How much frustration a ferromagnet on a six-coordinated trigonal net survives, J = (−1, −0.5, J₃)

Spins 1/2 sit on an infinite six-coordinated trigonal net. Its 3D cell has three sites (A1 to A3), and A1(1,0,0) is A1 shifted by (1,0,0) cells. Each cell's nine bonds form three symmetry classes:
class 1, J₁ = −1: A1–A2, A1–A3, A2–A3 (making triangles)
class 2, J₂ = −0.5: A1–A1(1,0,0), A2–A2(0,0,1), A3–A3(0,1,0) (making chains)
class 3, J₃ > 0: A1–A2(−1,1,−1), A1–A3(−1,1,1), A2–A3(1,1,1) (making chains)
H = Σ J Sᵢ·Sⱼ counts each bond once, with ħ = 1. Bound J₃*, the largest J₃ at which the fully polarized state is a ground state.

Bounds are rounded outwards (lower ones down, upper ones up). Gaps and percentages come from the printed bounds.

Let p₁, p₂, p₃ average the singlet projector Π = 1/4 − S·S by class. A cell's energy exceeds the polarized state's by 3p₁ + 1.5 p₂ − 3J₃p₃. Three spins obey aΠ₁₂ + bΠ₂₃ ≥ Π₁₃/(1/a + 1/b) for a, b > 0, like conductances in series. The path A1–A1(−1,0,0)–A3(−1,0,0)–A3(−1,1,0)–A2(−1,1,0)–A2(−1,1,−1) spans a class-3 bond. Sharing each ferromagnetic coupling among that path's symmetry copies gives 1/2 to each of its two class-1 bonds and 1/6 to each of its three class-2 bonds. So J₃* ≥ 1/(2 × 2 + 3 × 6) = 1/22.

To test magnons of long wavelength, tilt the spins by small angles proportional to u = 0, −1, 0 on A1, A2, A3, growing by 4, 0 and 4 per cell along the axes. A bond's Π is then proportional to (Δu)², and by class Σ(Δu)² is 2 × 1² = 2, 2 × 4² = 32 and 2 × 9² = 162. So J₃* ≤ (2 + 0.5 × 32)/162 = 1/9 < 0.112.

Each of these optimized states lies below the polarized one for J₃ over its entry, by interval arithmetic.
state | J₃* ≤
24 unentangled spins, repeated by (2,0,0) (0,2,0) (0,0,2), with p₃ = 0.48 | 0.115
two 12-site clusters, repeated by (2,0,0) (0,2,0) (0,0,2), with p₃ = 0.48 | 0.114
two 12-site clusters joined by six 4-site gates, repeated by (2,0,0) (0,2,0) (0,0,2), with p₃ = 0.49 | 0.113
A search for compact bound states of two, three or four magnons found none that beats one magnon.

Spread the coefficients of 3p₁ + 1.5 p₂ − 3J₃p₃ over a cluster to make an operator W, perhaps with added terms whose weights cancel over equivalent places. If W ≥ 0, then summing its symmetry copies shows that no state lies below the polarized one, so J₃* ≥ J₃. Here are four of 20 clusters tried with tuned weights, each the best trade-off of bound and simplicity in its size range:
I, a hexagon: A1, A2, A2(0,0,1), A3(0,0,1), A3(0,1,1), A1(1,0,0)
II, a hexagon with three of its 22 neighbours: A1, A2, A2(0,0,1), A3(0,0,1), A3(0,1,1), A1(1,0,0), A1(0,0,1), A3, A2(0,0,−1)
III, a hexagon with six of its 22 neighbours: A1, A2, A2(0,0,1), A3(0,0,1), A3(0,1,1), A1(1,0,0), A1(0,0,1), A3, A2(0,1,1), A1(0,1,1), A2(−1,0,0), A1(−1,0,0)
IV, a hexagon with seven of its 22 neighbours and one further site: A1, A2, A1(1,−1,1), A1(0,−1,1), A2(−1,0,0), A1(−1,0,0), A3, A3(−1,0,0), A3(0,1,1), A1(1,0,0), A3(0,−1,1), A2(0,−1,1), A2(0,0,1), A3(0,0,1)
The table has the best J₃ at which a search by Newton's method certified each, to 0.001, with the number of free weights in brackets.
cluster | sites | equal weights | tuned weights | added pair terms | added four-site terms | gap relative to 0.112 | seconds
I | 6 | 0.045 | 0.045 (3) | 0.045 (4) | none free | 60% | 0.3
II | 9 | 0.031 | 0.045 (8) | 0.052 (15) | 0.053 (33) | 53% | 2
III | 12 | 0.027 | 0.045 (13) | 0.055 (35) | not run | 51% | 17
IV | 14 | 0.024 | 0.046 (17) | 0.063 (46) | not run | 44% | 51

At J₃ = 0.045, number the sites of I from 1 to 6 and share out these weights evenly:
Π, class 1, total 3: 1.5 over 1–2; 1.5 over 3–4
Π, class 2, total 1.5: 0.5 over 1–6; 0.5 over 2–3; 0.5 over 4–5
Π, class 3, total −0.135: −0.135 over 5–6
Interval Cholesky factorization proves W ≥ 0.0010 outside the polarized multiplet, where it vanishes, so J₃* ≥ 0.045.

The best lower bound is the table's entry for IV with added pair terms, whose certificate isn't printed. So 0.063 ≤ J₃* ≤ 0.112. Cluster IV closes 26% of the distance from 1/22 to 0.112. No state tried beats the single magnon's 0.112, but the bounds leave room for one.